Three lower bounds compared for a quartic potential in three dimensions

(a) A particle in three dimensions has H = −∇² + V with V = r⁴ + r³ + 9r² (ħ²/2m = 1). E₀ is its lowest energy with angular momentum ℓ = 1. Bound E₀ by a solvable potential, by a factorization and by Temple's inequality.
(b) As in (a), with V = r⁴ + 2r³ + 9r².

Bounds are rounded outwards (lower ones down, upper ones up), and energy variances are rounded up. Gaps, percentages and ratios of misses come from the rounded numbers as printed.

(a) Writing ψ = rYf(r), with Y a spherical harmonic, makes f a radial function in 5 dimensions, with ∇²f = f″ + 4f′/r and weight r⁴.

The harmonic potential V₀ = 289r²/25 has levels eₙ = (17/5)(4n + 5). Since
  V − V₀ + 3/4 = r⁴ + r³ − 64r²/25 + 3/4 = r(r − 4/5)²(r + 13/5) + (24/25)(r − 13/15)² + 217/7500 ≥ 0
min–max gives E₀ ≥ 17 − 3/4 = 65/4.

For real W(r), integrating ‖f′ + Wf‖² by parts gives H = A†A + U, with A = d/dr + W and U = V + div W − W², where div W = W′ + 4W/r (it is enough to treat f that vanish near r = 0). As A†A ≥ 0, E₀ ≥ inf U, and a number lies under U if the difference can be written with no negative term. With W = br² + ar, U = (1 − b²)r⁴ + (1 − 2ab)r³ + (9 − a²)r² + 6br + 5a, and inf U is largest near a = 3.29 and b = 0.205. For W = r²/5 + 33r/10,
  div W = 6r/5 + 33/2 and W² = r⁴/25 + 33r³/25 + 1089r²/100
  U = 24r⁴/25 − 8r³/25 − 189r²/100 + 6r/5 + 33/2
  U − 493/30 = r(r − 19/20)²(24r/25 + 188/125) + (253/2500)(r − 4/5)² + 57r/12500 + 89/46875 ≥ 0
so E₀ ≥ 493/30 > 16.43.

Let E₁ be the next level in this sector. The harmonic potential V₀ = 49r²/4 has levels eₙ = (7/2)(4n + 5). Since
  V − V₀ + 3/2 = r⁴ + r³ − 13r²/4 + 3/2 = (r − 1)²(r² + 3r + 3/2) + r²/4 ≥ 0
min–max gives E₁ ≥ 63/2 − 3/2 = 30. If E₁ ≥ ρ, then (H − E₀)(H − ρ) ≥ 0, so a state of mean energy η < ρ and variance σ² gives Temple's bounds η − σ²/(ρ − η) ≤ E₀ ≤ η.

For f = φ = e^(−3r), (H + 9)f = (r⁴ + r³ + 9r² + 12/r)φ. Averaging over the normalized φ², ⟨rⁿ⁺¹⟩/⟨rⁿ⟩ = (n + 5)/6, so ⟨1/r²⟩ = 3, ⟨1/r⟩ = 3/2, ⟨r⟩ = 5/6, ⟨r²⟩ = 5/6, ⟨r³⟩ = 35/36, ⟨r⁴⟩ = 35/27, ⟨r⁵⟩ = 35/18, ⟨r⁶⟩ = 175/54, ⟨r⁷⟩ = 1925/324 and ⟨r⁸⟩ = 1925/162. Then
  (f, (H + 9)f) = ⟨r⁴ + r³ + 9r² + 12/r⟩ = 35/27 + 35/36 + 15/2 + 18 = 2999/108
  ‖(H + 9)f‖² = ⟨r⁸ + 2r⁷ + 19r⁶ + 18r⁵ + 81r⁴ + 24r³ + 24r² + 216r + 144/r²⟩ = 1925/162 + 1925/162 + 3325/54 + 35 + 105 + 70/3 + 20 + 180 + 432 = 142669/162
so η = −9 + 2999/108 = 2027/108 and σ² = 142669/162 − (2999/108)² < 110. Thus E₀ ≥ 2027/108 − 110/(30 − 2027/108) > 8.97.

So 16.43 ≤ E₀ ≤ 18.77, a gap of 14% of the height above the bottom of the well. Numerically (uncertified) E₀ ≈ 16.575. On the same scale the lower bounds 16.25, 16.43 and 8.97 miss it by 2.0%, 0.87% and 46%, and the upper by 13%. Here the factorization comes 0.325/0.145 ≈ 2.2 times closer than the solvable potential.

(b) The harmonic potential V₀ = 324r²/25 has levels eₙ = (18/5)(4n + 5). Since
  V − V₀ + 17/15 = r⁴ + 2r³ − 99r²/25 + 17/15 = (r − 17/20)²(r² + 3200r/867 + 80/51) + 79r³/8670 + 159r²/6800 ≥ 0
min–max gives E₀ ≥ 18 − 17/15 = 253/15.

With W = br² + ar, U = (1 − b²)r⁴ + (2 − 2ab)r³ + (9 − a²)r² + 6br + 5a, and inf U is largest near a = 3.42 and b = 0.261. For W = 7r²/24 + 41r/12,
  div W = 7r/4 + 205/12 and W² = 49r⁴/576 + 287r³/144 + 1681r²/144
  U = 527r⁴/576 + r³/144 − 385r²/144 + 7r/4 + 205/12
  U − 9827/576 = (r − 1)²(527r²/576 + 529r/288 + 1/576) + (1/12)(r − 1/2)² ≥ 0
so E₀ ≥ 9827/576 > 17.06.

The harmonic potential V₀ = 16r² has levels eₙ = 4(4n + 5). Since
  V − V₀ + 37/8 = r⁴ + 2r³ − 7r² + 37/8 = (r − 5/4)²(r² + 9r/2 + 287/144) + (25/36)(r − 59/40)² ≥ 0
min–max gives E₁ ≥ 36 − 37/8 = 251/8.

For f = φ = e^(−3r), (H + 9)f = (r⁴ + 2r³ + 9r² + 12/r)φ. Averaging over the normalized φ², ⟨rⁿ⁺¹⟩/⟨rⁿ⟩ = (n + 5)/6, so ⟨1/r²⟩ = 3, ⟨1/r⟩ = 3/2, ⟨r⟩ = 5/6, ⟨r²⟩ = 5/6, ⟨r³⟩ = 35/36, ⟨r⁴⟩ = 35/27, ⟨r⁵⟩ = 35/18, ⟨r⁶⟩ = 175/54, ⟨r⁷⟩ = 1925/324 and ⟨r⁸⟩ = 1925/162. Then
  (f, (H + 9)f) = ⟨r⁴ + 2r³ + 9r² + 12/r⟩ = 35/27 + 35/18 + 15/2 + 18 = 776/27
  ‖(H + 9)f‖² = ⟨r⁸ + 4r⁷ + 22r⁶ + 36r⁵ + 81r⁴ + 24r³ + 48r² + 216r + 144/r²⟩ = 1925/162 + 1925/81 + 1925/27 + 70 + 105 + 70/3 + 40 + 180 + 432 = 17231/18
so η = −9 + 776/27 = 533/27 and σ² = 17231/18 − (776/27)² < 132. Thus E₀ ≥ 533/27 − 132/(251/8 − 533/27) > 8.39.

So 17.06 ≤ E₀ ≤ 19.75, a gap of 16% of the height above the bottom of the well. Numerically (uncertified) E₀ ≈ 17.230. On the same scale the lower bounds 16.86, 17.06 and 8.39 miss it by 2.1%, 0.99% and 51%, and the upper by 15%. Here the factorization comes 0.37/0.17 ≈ 2.2 times closer than the solvable potential.